Density-matrix bounds for chlorous acid (HOClO) as it twists about Cl–O1, (4e, 4o)

The model geometry is C1, with these bond lengths in Å: Cl–O1 1.72; Cl–O2 1.52; O1–H 0.97. Angles: O2–Cl–O1 114°, H–O1–Cl 104°. Dihedral: H–O1–Cl–O2 75°. From there the two halves turn rigidly about Cl–O1, until the dihedral H–O1–Cl–O2 is θ = 0°, 30°, 60°, 90°, 120°, 150° and 180°. At each point H is the Coulomb Hamiltonian of 4 electrons in the 4 natural orbitals of a singlet CASSCF/cc-pVDZ solution, with 15 inner orbitals kept full. This finite model is defined by its integrals in double precision, and its lower bounds say nothing about the continuum.

Orbitals at 60° (main atomic weights):
1: σ(Cl–O2); O2 2p 56%, Cl 3p 39%
2: mixed; O2 2p 76%, O1 2p 11%
3: σ*(Cl–O1); Cl 3p 32%, O2 2p 21%, O1 2p 20%, non-valence 18%
4: σ*(Cl–O2); Cl 3p 42%, O2 2p 36%

E(θ) is H's lowest singlet eigenvalue, in millihartree (mEh) from −609.570 hartree. The correlation energy will mean its depth below the restricted Hartree–Fock solution of H that is reached from Φ, the closed-shell determinant of these orbitals with most weight in that state. How do the lower bounds hold up along this path, and do MP2 or coupled cluster fall below them?

Energy bounds are rounded outwards (lower ones down, upper ones up), and MP2, CCSD and CCSD(T) energies towards E. The bounds' gaps, and the percentages that follow, come from the printed numbers.

⟨H⟩ is linear in the one- and two-electron density matrices (the moments), so its minimum under conditions that every state obeys is a lower bound, here certified in interval arithmetic. The minimizing moments are called the optimum. With annihilators a, occupations n = a†a and their total N, ⟨B†B⟩ ≥ 0 for any linear combination B of monomials aa (D), a†a† (Q) or a†a (G). For aaa (T1) or a†aa (T2), the three-electron terms cancel in ⟨B†B + BB†⟩ ≥ 0. The moments are spin-invariant, and obey the sum rules ⟨X(N − 4)⟩ = ⟨XS_z⟩ = 0 for X = 1 or a†a.

Full CI gives the trial state Ψ, which is numerically exact, so the gaps below are the lower bounds' own slack.
θ | natural occupations | weight of Φ | correlation energy | E ≤
0° | 1.96 1.95 0.05 0.04 | 0.96 | 71.5 | −71.579
30° | 1.96 1.95 0.05 0.04 | 0.95 | 72.0 | −72.934
60° | 1.96 1.94 0.06 0.04 | 0.95 | 73.2 | −74.980
90° | 1.96 1.94 0.06 0.04 | 0.95 | 74.0 | −74.477
120° | 1.96 1.94 0.06 0.04 | 0.95 | 73.8 | −70.558
150° | 1.96 1.94 0.06 0.04 | 0.95 | 73.2 | −65.569
180° | 1.96 1.94 0.05 0.04 | 0.95 | 72.8 | −63.287

Lower bounds, with each gap as a share of the correlation energy:
θ | DQ | DQG | DQG+T1 | DQG+T1+T2
0° | −268.4 (275%) | −73.89 (3.2%) | −72.829 (1.7%) | −71.900 (0.45%)
30° | −271.6 (276%) | −75.28 (3.3%) | −74.205 (1.8%) | −73.258 (0.45%)
60° | −278 (277%) | −77.39 (3.3%) | −76.294 (1.8%) | −75.309 (0.45%)
90° | −280 (278%) | −76.93 (3.3%) | −75.820 (1.8%) | −74.809 (0.45%)
120° | −276 (278%) | −72.98 (3.3%) | −71.894 (1.8%) | −70.886 (0.44%)
150° | −269 (278%) | −67.94 (3.2%) | −66.876 (1.8%) | −65.890 (0.44%)
180° | −265 (277%) | −65.64 (3.2%) | −64.578 (1.8%) | −63.605 (0.44%)
mean seconds | 0.01 | 0.02 | 0.03 | 0.07

Next is the DQG optimum, uncertified. An eigenvalue is the least value of a condition's mean square over B with coefficients of norm 1 (– if above −10⁻⁵).
θ | DQG gap | largest difference from Ψ's occupations | T1 eigenvalue | T2 eigenvalue | gap closed by T1
0° | 2.311 | 0.0043 | −0.0052 | −0.0084 | 46%
30° | 2.346 | 0.0044 | −0.0051 | −0.0083 | 46%
60° | 2.41 | 0.0047 | −0.0051 | −0.0082 | 45%
90° | 2.453 | 0.0049 | −0.0052 | −0.0082 | 45%
120° | 2.422 | 0.0048 | −0.0052 | −0.0083 | 45%
150° | 2.371 | 0.0045 | −0.0054 | −0.0085 | 45%
180° | 2.353 | 0.0044 | −0.0054 | −0.0086 | 45%

At 60°, Ψ has the leading weights |2200⟩ 0.953, |2020⟩ 0.018, |1111⟩ 0.016 (digits are occupations of that point's natural orbitals, in order). The DQG optimum violates T1, for example on orbitals 1 [σ(Cl–O2)], 2 [mixed], 3 [σ*(Cl–O1)] and 4 [σ*(Cl–O2)]. Take B₁ = a₃↓a₂↑a₁↑ and B₂ = a₄↑a₁↓a₁↑ (braces are anticommutators).
rounded mean of | Ψ | DQG
{B₁†, B₁} = n₁↑n₂↑n₃↓ + (1−n₁↑)(1−n₂↑)(1−n₃↓) = 1 − n₁↑ − n₂↑ − n₃↓ + n₁↑n₂↑ + n₁↑n₃↓ + n₂↑n₃↓ | 0.0059 | 0.0064
{B₂†, B₂} = n₁↑n₁↓n₄↑ + (1−n₁↑)(1−n₁↓)(1−n₄↑) | 0.0007 | −0.0002
{B₁†, B₂} = [n₁↑ + (1−n₁↑)]a†₂↑a†₃↓a₄↑a₁↓ = a†₂↑a†₃↓a₄↑a₁↓ | 0.0018 | 0.0047
The last column's −0.0002 for B₂ is already impossible, and the cross term makes it worse. For B = B₁ − B₂, ⟨B†B + BB†⟩ = 0.0064 − 0.0002 − 2×0.0047 = −0.0032, against 0.0030 in Ψ. Alone, this 2×2 block gives E ≥ −77.22, closing 7.1% of the gap.

At 90°, where the DQG gap is largest in mEh, Ψ has the leading weights |2200⟩ 0.953, |2020⟩ 0.019, |1111⟩ 0.017. The DQG optimum violates T1, for example on orbitals 1 [σ(Cl–O2)], 2 [mixed], 3 [σ*(Cl–O1)] and 4 [σ*(Cl–O2)]. Take B₁ = a₃↓a₂↑a₁↑ and B₂ = a₄↑a₁↓a₁↑.
rounded mean of | Ψ | DQG
{B₁†, B₁} = n₁↑n₂↑n₃↓ + (1−n₁↑)(1−n₂↑)(1−n₃↓) = 1 − n₁↑ − n₂↑ − n₃↓ + n₁↑n₂↑ + n₁↑n₃↓ + n₂↑n₃↓ | 0.0060 | 0.0064
{B₂†, B₂} = n₁↑n₁↓n₄↑ + (1−n₁↑)(1−n₁↓)(1−n₄↑) | 0.0007 | −0.0002
{B₁†, B₂} = [n₁↑ + (1−n₁↑)]a†₂↑a†₃↓a₄↑a₁↓ = a†₂↑a†₃↓a₄↑a₁↓ | 0.0019 | 0.0047
The last column's −0.0002 for B₂ is already impossible, and the cross term makes it worse. For B = B₁ − B₂, ⟨B†B + BB†⟩ = 0.0064 − 0.0002 − 2×0.0047 = −0.0032, against 0.0029 in Ψ. Alone, this 2×2 block gives E ≥ −76.76, closing 6.9% of the gap.

At 180°, Ψ has the leading weights |2200⟩ 0.954, |2020⟩ 0.018, |1111⟩ 0.016. The DQG optimum violates T1, for example on orbitals 1 [σ(Cl–O2)], 2 [mixed], 3 [σ*(Cl–O1)] and 4 [σ*(Cl–O2)]. Take B₁ = a₃↓a₂↑a₁↑ and B₂ = a₄↑a₁↓a₁↑.
rounded mean of | Ψ | DQG
{B₁†, B₁} = n₁↑n₂↑n₃↓ + (1−n₁↑)(1−n₂↑)(1−n₃↓) = 1 − n₁↑ − n₂↑ − n₃↓ + n₁↑n₂↑ + n₁↑n₃↓ + n₂↑n₃↓ | 0.0060 | 0.0065
{B₂†, B₂} = n₁↑n₁↓n₄↑ + (1−n₁↑)(1−n₁↓)(1−n₄↑) | 0.0008 | −0.0001
{B₁†, B₂} = [n₁↑ + (1−n₁↑)]a†₂↑a†₃↓a₄↑a₁↓ = a†₂↑a†₃↓a₄↑a₁↓ | −0.0020 | −0.0052
The last column's −0.0001 for B₂ is already impossible, and the cross term makes it worse. For B = B₁ + B₂, ⟨B†B + BB†⟩ = 0.0065 − 0.0001 − 2×0.0052 = −0.0040, against 0.0028 in Ψ. Alone, this 2×2 block gives E ≥ −65.45, closing 8.1% of the gap.

MP2, CCSD (iterated from the CISD amplitudes) and CCSD(T) are floating-point values for the same H, on the restricted Hartree–Fock solution that Φ relaxes to.
θ | HOMO–LUMO gap (hartree) | MP2 | CCSD | CCSD(T)
0° | 0.81 | −59.9 | −70.55 | −71.07
30° | 0.80 | −61.2 | −71.87 | −72.41
60° | 0.78 | −62.9 | −73.84 | −74.43
90° | 0.77 | −62.3 | −73.29 | −73.91
120° | 0.78 | −58.3 | −69.39 | −69.99
150° | 0.79 | −53.4 | −64.45 | −65.02
180° | 0.80 | −51.2 | −62.20 | −62.74
All the values shown lie above the upper bounds, and so above E.

One point's lower bound and another's upper bound enclose E(180°) − E(60°), which the trial energies put at 11.693.
conditions | at least | at most | width over that
DQG | −65.64 − (−74.980) = 9.34 | −63.287 − (−77.39) = 14.103 | 41%
DQG+T1 | −64.578 − (−74.980) = 10.402 | −63.287 − (−76.294) = 13.007 | 22%
DQG+T1+T2 | −63.605 − (−74.980) = 11.375 | −63.287 − (−75.309) = 12.022 | 5.5%
DQG+T1+T2 proves that 60° is the lowest of these points in this orbital space, whereas DQG+T1 cannot rule out 90°.